Lowest energy at 3/2 flux quanta per cell in a rectangular lattice with plane group p2gg

A spinless charge in the infinite plane has H = (−i∇ − A)² + V, with

V = 1.5 C₁ + C₂
C₁ = cos x cos y
C₂ = sin 2x sin y

The coordinates are the phases bᵢ·r of the cell's reciprocal basis, so ∇² = ∂x² + 2∂y², with energies in units of ħ²b₁²/2m. Reciprocal vectors G = (h, j) have integer entries, and |G|² = h² + 2j². Lengths are in units of 1/b₁. The field B = curl A is uniform, and B times the cell's area is 2π × 3/2. Bound the bottom E₀ of the spectrum.

Bounds are rounded outwards (lower ones down, upper ones up) unless marked ≈, and the factors exp(−X/2) and √(1 − exp(−X)) below are rounded up. Percentages come from the printed numbers.

The cell's area is 4π²/√2, so B ≈ 0.33762, and without V the Landau levels are (2n + 1)B. Term by term V ≥ −(1.5×1 + 1×1) = −2.5, and subdividing the cell proves V ≥ v = −1.57. Hence E₀ ≥ B + v ≥ −1.233. By the diamagnetic inequality, E₀ is also at least its value with no field, which plane waves put above −0.222. To mix the two, let K = (−i∇ − A)² ≥ B and write H = 0.2K + (0.8K + V). The bracket is at least the bottom of −0.8∇² + V, which plane waves put above −0.273. So E₀ ≥ 0.2B − 0.273 ≥ −0.206, better than either.

Let P project on the lowest Landau level. It turns a wave exp(iG·r) into exp(−X/2) times a unitary, with X = |G|²/2B. These are the waves of V and V²:

wave | G² | sum of coefficients' sizes ≤ | X | exp(−X/2) ≤
C₁ | 3 | 1 | 4.44 | 0.109
C₂ | 6 | 1 | 8.89 | 0.012
C₃ = cos 2x | 4 | 1 | 5.92 | 0.052
C₄ = cos 2y | 8 | 1 | 11.8 | 0.003
C₅ = sin x sin 2y | 9 | 1 | 13.3 | 0.002
C₆ = cos 2x cos 2y | 12 | 1 | 17.8 | 0.001
C₇ = cos 4x | 16 | 1 | 23.7 | 0.001
C₈ = sin 3x sin 2y | 17 | 1 | 25.2 | 0.001
C₉ = cos 4x cos 2y | 24 | 1 | 35.5 | 0.001

So ‖PVP‖ ≤ 1.5×0.109 + 1×0.012 = 0.1755. Each wave leaks out of the level with amplitude √(1 − exp(−X)), so the squared coupling to higher levels is at most (1.5×0.995 + 1×1)² ≤ 6.213. It's also at most ‖PV²P‖, and
V² = 0.8125 + 0.5625 C₃ + 0.3125 C₄ + 0.75 C₅ + 0.5625 C₆ − 0.25 C₇ + 0.75 C₈ + 0.25 C₉
makes that at most 0.8125 + 0.5625×0.052 + 0.3125×0.003 + 0.75×0.002 + 0.5625×0.001 + 0.25×0.001 + 0.75×0.001 + 0.25×0.001 ≤ 0.846. The two blocks of H are at least B − 0.1755 ≥ 0.1621 and 3B + v ≥ −0.5572. The 2×2 matrix with that diagonal and squared coupling 0.846 gives E₀ ≥ −1.186, which is no improvement. From above, the level's Gaussian state damps each wave by exp(−X). Centred at (0, 1)π, where C₁ ≈ −1.00 and C₂ ≈ 0, it gives E₀ ≤ 0.320.

The unitaries for (1, 0) and (0, 1) commute up to exp(±2πi × 2/3), so they reduce to 3×3 clock and shift matrices, times phases exp(iθ₁) and exp(iθ₂). Now let P keep N levels. At each θ, Ritz's method gives an upper bound. Any E < (2N + 1)B + v is a lower one if no eigenvalue falls below it on subtracting [PV²P − (PVP)²]/[(2N + 1)B + v − E] (Schur). The best state's energy is stationary in θ, so a grid of half-spacing δ misses it by at most ½Σ|V(G)|(|h| + |j|)²δ² ≈ 7.50δ², an allowance that the lower bounds include.

N | (2N + 1)B + v | E₀ ≥ | E₀ ≤ | width/(B − E₀) | allowance for θ | time
1 | −0.56 | −1.168 | 0.227 | 402% | 0.025 | 0.1 s
2 | 0.12 | −0.741 | 0.182 | 266% | 0.025 | 0.2 s
4 | 1.47 | −0.246 | 0.142 | 112% | 0.0028 | 1.6 s
8 | 4.17 | −0.038 | 0.026 | 18% | 0.0028 | 2.5 s
20 | 12.27 | −0.0133 | −0.0094 | 1.1% | 0.0028 | 5.4 s

So −0.0133 ≤ E₀ ≤ −0.0094, and the lattice lowers the energy by between 0.3470 and 0.3510. The table's percentages take B − E₀ as 0.3470. At other fields:

flux quanta | B | E₀ | B − E₀
0 | 0 | [−0.222, −0.221] | [0.221, 0.222]
1 | 0.2251 | [−0.095, −0.065] | [0.290, 0.321]
3/2 | 0.33762 | [−0.0133, −0.0094] | [0.3470, 0.3510]
4 | 0.9003 | [0.288, 0.290] | [0.610, 0.613]